Ising network of six spins with a mode that stretches one bond and shortens another

With Pauli matrices X, Y, Z, and no cut-off on the quanta, whose energy is the unit,
H = h + a†a + gV(a + a†), g = 1,
h = 0.25(X₁ + X₂ + X₃ + X₄ + X₅ + X₆) + 0.25(Z₁Z₂ + Z₁Z₅ + Z₂Z₃ + Z₂Z₄ + Z₂Z₅ + Z₂Z₆ + Z₃Z₄ + Z₄Z₅ + Z₄Z₆ + Z₅Z₆),
V = −Z₂Z₃ + Z₃Z₄.
Enclose the lowest energy E.

Bounds are rounded outwards (lower ones down, upper ones up). Gaps come from the printed numbers.

h has the lowest level −1.881. With |A|² = A†A, dropping |a + gV|² leaves h − V² ≥ −5.549, where
V² = 2 − 2Z₂Z₄.
The bound ignores the commutators
C = [h, V] = 0.5i(Y₂Z₃ + Z₂Y₃ − Y₃Z₄ − Z₃Y₄),
D = [V, C] = −X₂ − X₄ − 2X₃ + 2Z₂X₃Z₄,
C†C = 1 + 0.5(X₂X₃ − Y₂Y₄ − Z₂Z₄ + X₃X₄).

Eigenstates have ⟨[H, Va]⟩ = ⟨(C − V)a − gV²⟩ = 0. Adding cg times this and its adjoint turns the square into |a + g(1 − c)V − gcC|², and leaves h − g²[(1 + c²)V² − c(1 − c)D + c²C†C]. Its lowest level, a lower bound on E for any c, is at least −5.467 at c = 0.02, −5.429 at 0.03, −5.359 at 0.05, −5.434 at 0.1 and −5.649 at 0.15 (near the best of eleven values tried, 30 ms in all). For c = 0.05 the operator is
h − 1.0025V² + 0.0475D − 0.0025C†C = −2.0075 + 0.25(X₁ + X₅ + X₆) + 0.2025(X₂ + X₄) + 0.155X₃ + 0.25(Z₁Z₂ + Z₁Z₅ + Z₂Z₃ + Z₂Z₅ + Z₂Z₆ + Z₃Z₄ + Z₄Z₅ + Z₄Z₆ + Z₅Z₆) − 0.00125(X₂X₃ − Y₂Y₄ + X₃X₄) + 2.25625Z₂Z₄ + 0.095Z₂X₃Z₄.

The adiabatic bound works with the coordinate q = (a + a†)/2 instead. The zero-point energy of an oscillator of frequency κ gives a†a ≥ (1 − κ²)q² − (1 − κ)/2, and what is left can be minimized at each q. The lowest level of h + 2qV is concave in q, so it lies above its chords, and its slope is at most 4 in size. At q = −2.4, −2, …, 2.4 it is at least −10.873, −9.276, −7.681, −6.088, −4.503, −2.947, −1.881, −2.945, −4.503, −6.088, −7.681, −9.276, −10.873. With κ = 0.05 the worst piece is −1.291 − 3.9925q + 0.9975q² − 0.475, at q ≈ 2.001, so E ≥ −5.762. A finer and wider grid gives −5.761 at κ = 0.05, and a coherent state at q = −2 gives E ≤ −5.275.

Ritz gives −2.967 with 1 quantum, −3.755 with 2, −4.657 with 4, −5.216 with 8 and −5.276985 with 16. From below, E ≥ x if every 64×64 pivot Fₙ = h + n − x − (n + 1)g²VFₙ₊₁⁻¹V is positive, where a completed square shows Fₙ ≥ n/2 for large n. With that and Ritz at 36 quanta, E is in [−5.2769963, −5.2769962] (0.2 s). Relative to the shift from h's level (≈ 3.40) the gaps are 8.0% (square), 2.4% (commutator) and 14% (adiabatic).

uncertified means | h | V² | D | C†C
lowest level at c = 0 | −1.59 | 3.96 | 4.30 | 1.38
at c = 0.05 | −1.58 | 3.97 | 4.26 | 1.37
Ritz state, with ⟨a†a⟩ ≈ 4.0 | −1.30 | 3.99 | 0.27 | 1.53

As g varies, with the lower bounds on the left:
g | square | commutator (c) | adiabatic (κ) | E | coherent state
0.25 | −2.027 | −1.995 (0.25) | −2.060 (0.65) | [−1.960, −1.959] | −1.880
0.5 | −2.639 | −2.505 (0.25) | −2.768 (0.25) | [−2.404, −2.403] | −2.330
0.75 | −3.827 | −3.633 (0.1) | −4.013 (0.1) | [−3.548, −3.547] | −3.539
1 | −5.549 | −5.359 (0.05) | −5.761 (0.05) | [−5.277, −5.276] | −5.275
1.5 | −10.527 | −10.290 (0.03) | −10.763 (0.05) | [−10.266, −10.265] | −10.265
2 | −17.519 | −17.335 (0.02) | −17.762 (0) | [−17.262, −17.261] | −17.261